XY tetrahedron of four spins with a staggered mode

With Pauli matrices X, Y, Z, and no cut-off on the quanta, whose energy is the unit,
H = h + a†a + gV(a + a†), g = 0.4,
h = 0.25(Z₁ + Z₂ + Z₃ + Z₄) + 0.5(X₁X₂ + Y₁Y₂ + X₁X₃ + Y₁Y₃ + X₁X₄ + Y₁Y₄ + X₂X₃ + Y₂Y₃ + X₂X₄ + Y₂Y₄ + X₃X₄ + Y₃Y₄),
V = X₁ − X₂ − X₃ − X₄.
Enclose the lowest energy E.

Bounds, which may include a small safety margin, are rounded outwards (lower ones down, upper ones up). Gaps come from the printed numbers.

h has the lowest level −2.000. With |A|² = A†A, dropping |a + gV|² leaves h − 0.16V² ≥ −3.291, where
V² = 4 − 2(X₁X₂ + X₁X₃ + X₁X₄ − X₂X₃ − X₂X₄ − X₃X₄).
The bound ignores the commutators
C = [h, V] = 0.5i(Y₁ − Y₂ − Y₃ − Y₄) + i(Y₁Z₂ − Z₁Y₂ + Y₁Z₃ − Z₁Y₃ + Y₁Z₄ − Z₁Y₄ + Y₂Z₃ + Z₂Y₃ + Y₂Z₄ + Z₂Y₄ + Y₃Z₄ + Z₃Y₄),
D = [V, C] = −Z₁ − Z₂ − Z₃ − Z₄ − 4(Y₁Y₂ + Z₁Z₂ + Y₁Y₃ + Z₁Z₃ + Y₁Y₄ + Z₁Z₄ + Y₂Y₃ − Z₂Z₃ + Y₂Y₄ − Z₂Z₄ + Y₃Y₄ − Z₃Z₄),
C†C = 13 + 3Z₁ − Z₂ − Z₃ − Z₄ − 2(X₁X₂ + X₁X₃ + X₁X₄ − X₂X₃ − X₂X₄ − X₃X₄) + 3.5(Y₁Y₂ + Y₁Y₃ + Y₁Y₄) − 4(Z₁Z₂ + Z₁Z₃ + Z₁Z₄ − Z₂Z₃ − Z₂Z₄ − Z₃Z₄) + 4.5(Y₂Y₃ + Y₂Y₄ + Y₃Y₄) + 2(Z₁Y₂Y₃ + Z₁Y₂Y₄ + Z₁Y₃Y₄ − Y₂Y₃Z₄ − Y₂Z₃Y₄ − Z₂Y₃Y₄) + 4(Y₁Y₂Z₃Z₄ + Y₁Z₂Y₃Z₄ + Y₁Z₂Z₃Y₄ − Z₁Y₂Y₃Z₄ − Z₁Y₂Z₃Y₄ − Z₁Z₂Y₃Y₄).

Eigenstates have ⟨[H, Va]⟩ = ⟨(C − V)a − gV²⟩ = 0. Adding cg times this and its adjoint turns the square into |a + g(1 − c)V − gcC|², and leaves h − g²[(1 + c²)V² − c(1 − c)D + c²C†C]. Its lowest level, a lower bound on E for any c, is at least −3.170 at c = 0.05, −3.087 at 0.1, −3.041 at 0.15, −3.074 at 0.2 and −3.300 at 0.25 (near the best of eleven values tried, 10 ms in all). For c = 0.15 the operator is
h − 0.1636V² + 0.0204D − 0.0036C†C = −0.7012 + 0.2188Z₁ + 0.2332(Z₂ + Z₃ + Z₄) + 0.8344(X₁X₂ + X₁X₃ + X₁X₄) + 0.4058(Y₁Y₂ + Y₁Y₃ + Y₁Y₄) − 0.0672(Z₁Z₂ + Z₁Z₃ + Z₁Z₄ − Z₂Z₃ − Z₂Z₄ − Z₃Z₄) + 0.1656(X₂X₃ + X₂X₄ + X₃X₄) + 0.4022(Y₂Y₃ + Y₂Y₄ + Y₃Y₄) − 0.0072(Z₁Y₂Y₃ + Z₁Y₂Y₄ + Z₁Y₃Y₄ − Y₂Y₃Z₄ − Y₂Z₃Y₄ − Z₂Y₃Y₄) − 0.0144(Y₁Y₂Z₃Z₄ + Y₁Z₂Y₃Z₄ + Y₁Z₂Z₃Y₄ − Z₁Y₂Y₃Z₄ − Z₁Y₂Z₃Y₄ − Z₁Z₂Y₃Y₄).

The adiabatic bound works with the coordinate q = (a + a†)/2 instead. The zero-point energy of an oscillator of frequency κ gives a†a ≥ (1 − κ²)q² − (1 − κ)/2, and what is left can be minimized at each q. The lowest level of h + 0.8qV is concave in q, so it lies above its chords, and its slope is at most 3.2 in size. At q = 0, ±0.25, …, ±2 it is at least −2.001, −2.168, −2.486, −2.95, −3.648, −4.378, −5.127, −5.889, −6.659. With κ = 0.1 the worst piece is −0.555 − 3.048q + 0.99q² − 0.45, at q ≈ 1.539, so E ≥ −3.352. A finer and wider grid gives −3.351 at κ = 0.1, and a coherent state at q = 1.5 gives E ≤ −2.876.

Ritz gives −2.293 with 1 quantum, −2.385 with 2, −2.757 with 4 and −2.9033 with 8. From below, E ≥ x if every 16×16 pivot Fₙ = h + n − x − (n + 1)g²VFₙ₊₁⁻¹V is positive, where a completed square shows Fₙ ≥ n/2 for large n. With that and Ritz at 24 quanta, E is in [−2.9066806, −2.9066805] (60 ms). Relative to the shift from h's level (≈ 0.907) the gaps are 42% (square), 15% (commutator) and 49% (adiabatic).

uncertified means | h | V² | D | C†C
lowest level at c = 0 | −1.13 | 13.49 | 17.80 | 9.06
at c = 0.15 | −0.98 | 14.20 | 14.14 | 6.45
Ritz state, with ⟨a†a⟩ ≈ 2.2 | −0.64 | 14.68 | 8.48 | 24.81

As g varies, with the lower bounds on the left:
g | square | commutator (c) | adiabatic (κ) | E | coherent state
0.1 | −2.040 | −2.031 (0.25) | −2.053 (0.9) | [−2.022, −2.021] | −1.999
0.2 | −2.160 | −2.123 (0.25) | −2.193 (0.7) | [−2.089, −2.088] | −1.999
0.3 | −2.399 | −2.276 (0.25) | −2.428 (0.35) | [−2.210, −2.209] | −2.068
0.4 | −3.291 | −3.041 (0.15) | −3.351 (0.1) | [−2.907, −2.906] | −2.876
0.6 | −6.193 | −6.030 (0.05) | −6.405 (0.05) | [−5.922, −5.921] | −5.914
0.8 | −10.515 | −10.370 (0.05) | −10.832 (0) | [−10.334, −10.333] | −10.327